The transverse-field Ising model on an 8-site fragment of the body-centred cubic lattice, at Γ = 3

With Pauli matrices on 8 sites, H = C − Γ Σ Xᵢ and C = Σ J ZᵢZⱼ over 11 bonds:
J = 1 on 1–4, 1–5, 2–4, 2–5, 2–6, 3–5, 3–6, 3–7, 4–8, 5–8, 6–8
Bound the lowest energy E₀.

Bounds are rounded outwards (lower ones down, upper ones up), and the values g(b) are rounded down before they are summed. Errors come from the printed bounds.

C is least, −11, in 2 configurations, such as {4,5,6,7} down. So −11 − 8×3 = −35 ≤ E₀ ≤ −24, the energy with every X = 1. Give each site half of its bonds' energy, of size at most ½Σ|J|. Xᵢ anticommutes with that, so E₀ ≥ −√(3² + 0.5²) − √(3² + 1²) − 5×√(3² + 1.5²) − √(3² + 2²) ≥ −26.580.

No off-diagonal element is positive, so E₀ ≥ min Hψ/ψ over configurations, for any ψ > 0 (Barta). Take ψ = r^(C/2) with r = 0.852. If flipping site i raises C by 2bᵢ, then Hψ/ψ = Σ g(bᵢ) with g(b) = −b/2 − 3×0.852ᵇ, which is at least −3.581 at b = 4, −3.356 at 3, −3.178 at 2, −3.056 at 1, −3 at 0, −3.022 at −1, −3.133 at −2, −3.351 at −3, −3.694 at −4. The worst configuration at each value of C:
C | configurations | down spins of the worst | Hψ/ψ
−11 | 2 | {4,5,6,7} | g(4) + 5g(3) + g(2) + g(1) ≥ −26.595
−9 | 2 | {4,5,6} | g(4) + 4g(3) + g(2) + g(1) + g(−1) ≥ −26.261
−7 | 4 | {1,4,5,6,7} | 4g(3) + g(2) + 2g(1) + g(−2) ≥ −25.847
−5 | 16 | {3…7} | 3g(3) + 2g(2) + g(1) + g(−1) + g(−3) ≥ −25.853
−3 | 38 | {4,6,7} | 2g(3) + 4g(1) + g(0) + g(−4) ≥ −25.63
−1 | 66 | {4,6} | 2g(3) + 2g(1) + g(0) + 2g(−1) + g(−4) ≥ −25.562
1 | 66 | {5,7} | g(4) + 2g(1) + g(0) + 2g(−1) + 2g(−3) ≥ −25.439
3 | 38 | {6,7} | g(3) + 2g(1) + 2g(−1) + g(−2) + g(−3) + g(−4) ≥ −25.69
5 | 16 | {4} | g(3) + g(0) + 3g(−1) + 2g(−3) + g(−4) ≥ −25.818
7 | 4 | {1} | g(2) + 2g(−1) + g(−2) + 4g(−3) ≥ −25.759
9 | 2 | {7} | g(1) + g(−1) + g(−2) + 4g(−3) + g(−4) ≥ −26.309
11 | 2 | {} | g(−1) + g(−2) + 5g(−3) + g(−4) ≥ −26.604
So Barta's bound is E₀ ≥ −26.604.

The eigenvector certifies −25.03049 ≤ E₀ ≤ −25.03048. It has mean X ≈ 0.95, and weight ≈ 0.060 on the 2 minima of C. Optimized Barta and Rayleigh bounds, with sizes counted after symmetry, and errors from that upper end relative to the 1.03048 that it gains below −24:
  log ψ ∝ C (1 parameter): −26.595 (152%) and −24.996 (3.3%)
  a weight per bond (8 parameters): −26.526 (145%) and −24.997 (3.2%)
  + ZᵢZⱼ at distance 2 (17 parameters): −25.312 (27%) and −25.0290 (0.14%)
  + all ZᵢZⱼ (22 parameters): −25.135 (10%) and −25.03010 (0.037%)
  + any function of each bᵢ (28 parameters): −25.073 (4.1%) and −25.03036 (0.012%)
Minimizing ⟨H⟩ subject only to ⟨O†O⟩ ≥ 0 needs no enumeration. It gives −25.079 (4.7%; 73 moments) with O spanned by 1 and single Paulis, −25.079 (4.7%; 133 moments) with bond ZZ too and −25.03131 (0.081%; 623 moments, 0.4 s) with all bond strings.

The two simple lower bounds at other fields, each retuned:
Γ | anticommutation ≥ | r | Barta ≥ | E₀ ≤
0.25 | −11.21 | 0.45 | −11.29 | −11.10
1 | −13.79 | 0.674 | −13.87 | −12.67
10 | −80.82 | 0.9514 | −80.83 | −80.27